Ring puckering of thietane

Let x measure the puckering of the four-membered ring in thietane (SMILES C1CSC1), as mass-weighted distance from planarity along a relaxed path, in units of 1.6 √u Å. In cm⁻¹, on the whole line,

H = −6.59 d²/dx² + V, V = −732x² + 332.7x⁴.

V was fitted to MP2/def2-TZVP energies for |x| ≤ 1.5 (rms error 1 cm⁻¹); the rounded numbers define H. Bound the lowest even and odd levels, E₀ and E₁, and their difference δ. All claims are about this model, not about experiment.

Bounds, including derived ones and any figure marked "at most", are rounded outwards (lower ones down, upper ones up). Widths, ratios and the percentage come from the printed numbers.

V has minima of −402.63 at x = ±1.049, with harmonic quantum 196.4. A tangent to V as a function of x² is an oscillator that lies under it:

V ≈ −404.03 + 1.2708x² + 332.7(x² − 1.102)².

Dropping the last term gives E₀ ≥ −401.2, from −404.03 + √(6.59·1.2708). That falls short of the best upper bound below by 98% of the zero-point energy, 94.96. The tangent at x² = 1.118 gives E₁ ≥ −389.3, from −415.85 + 3√(6.59·11.9172).

Bazley and Fox keep part of what was dropped: R² ≥ RPR for any projector P. For that take

V = −2798.007 + 1197.66x² + 332.7(x² − 2.9)².

Its oscillator has states |n⟩ at −2798.007 + 88.8402(2n + 1), and R = x² − 2.9 has ⟨n|R|n⟩ = 0.03709(2n + 1) − 2.9 and ⟨n + 2|R|n⟩ = 0.03709√((n + 1)(n + 2)). The rest of V is 332.7R². With P on the first N states of a given parity, only finitely many levels move. For N = 1, R|0⟩ = −2.863|0⟩ + 0.05245|2⟩, so the even block is

[17.7, −50.0; −50.0, −2352.9],

with lowest eigenvalue at least −2354; the first unmoved even level is −1998. The smaller of the two bounds E₀, and is still below the tangent bound. Upper ends in the table are Ritz values in the same N + 1 states.

N | E₀ | E₁ | δ | width/final δ | time
1 | [−2354, −44] | [−2177, −64] | [−2133, 2290] | 150000 | 7 ms
2 | [−2000, −117] | [−1823, −153] | [−1706, 1847] | 120000 | 8 ms
4 | [−1294, −249] | [−1119, −270] | [−870, 1024] | 65000 | 8 ms
6 | [−600, −302] | [−435, −305] | [−133, 295] | 15000 | 9 ms
8 | [−307.77, −307.64] | [−307.75, −307.63] | [−0.11, 0.14] | 8.6 | 9 ms
10 | [−307.6712, −307.6649] | [−307.63719, −307.63642] | [0.0277, 0.0348] | 0.24 | 10 ms
12 | [−307.665627, −307.665560] | [−307.636566, −307.636544] | [0.028994, 0.029083] | 0.0031 | 10 ms
14 | [−307.66556525, −307.66556482] | [−307.63654637, −307.63654610] | [0.02901845, 0.02901915] | 2.4×10⁻⁵ | 20 ms

The two brackets separate at N = 10. At N = 6 the lower bound on E₀ is off by at most 300 and the upper one by at most 5.7. The last row also gives E₂ in [−134.54726, −134.54725] and E₃ in [−132.23351, −132.23350]. Since E₀ < V(0) = 0, the ground state of thietane dips at planarity; the higher eigenvalues of the last row's matrices show that exactly 5 levels lie below the barrier. The splitting is 869.95 to 869.98 MHz. E₃ − E₂ is 80 times δ. The semiclassical estimate 196.4·exp(−7.612)/√(eπ) = 0.0332, with the barrier integral at the harmonic level, is 1.14 times δ.

With the same V and other masses, and R chosen afresh for each:

change | kinetic coefficient | N | E₀ | δ | lower end/0.02901845
D for H throughout | 4.33 | 16 | [−325.110, −325.109] | [0.0020750, 0.0020752] | 0.0715
T for H throughout | 3.27 | 18 | [−335.011, −335.010] | [0.00025633, 0.00025634] | 0.00883

Gaps and ratios use the printed bounds unless stated. Intermediate decimals and uncertified values are each rounded from full precision. The final bounds are the row N = 14, and the worked block is the row N = 1.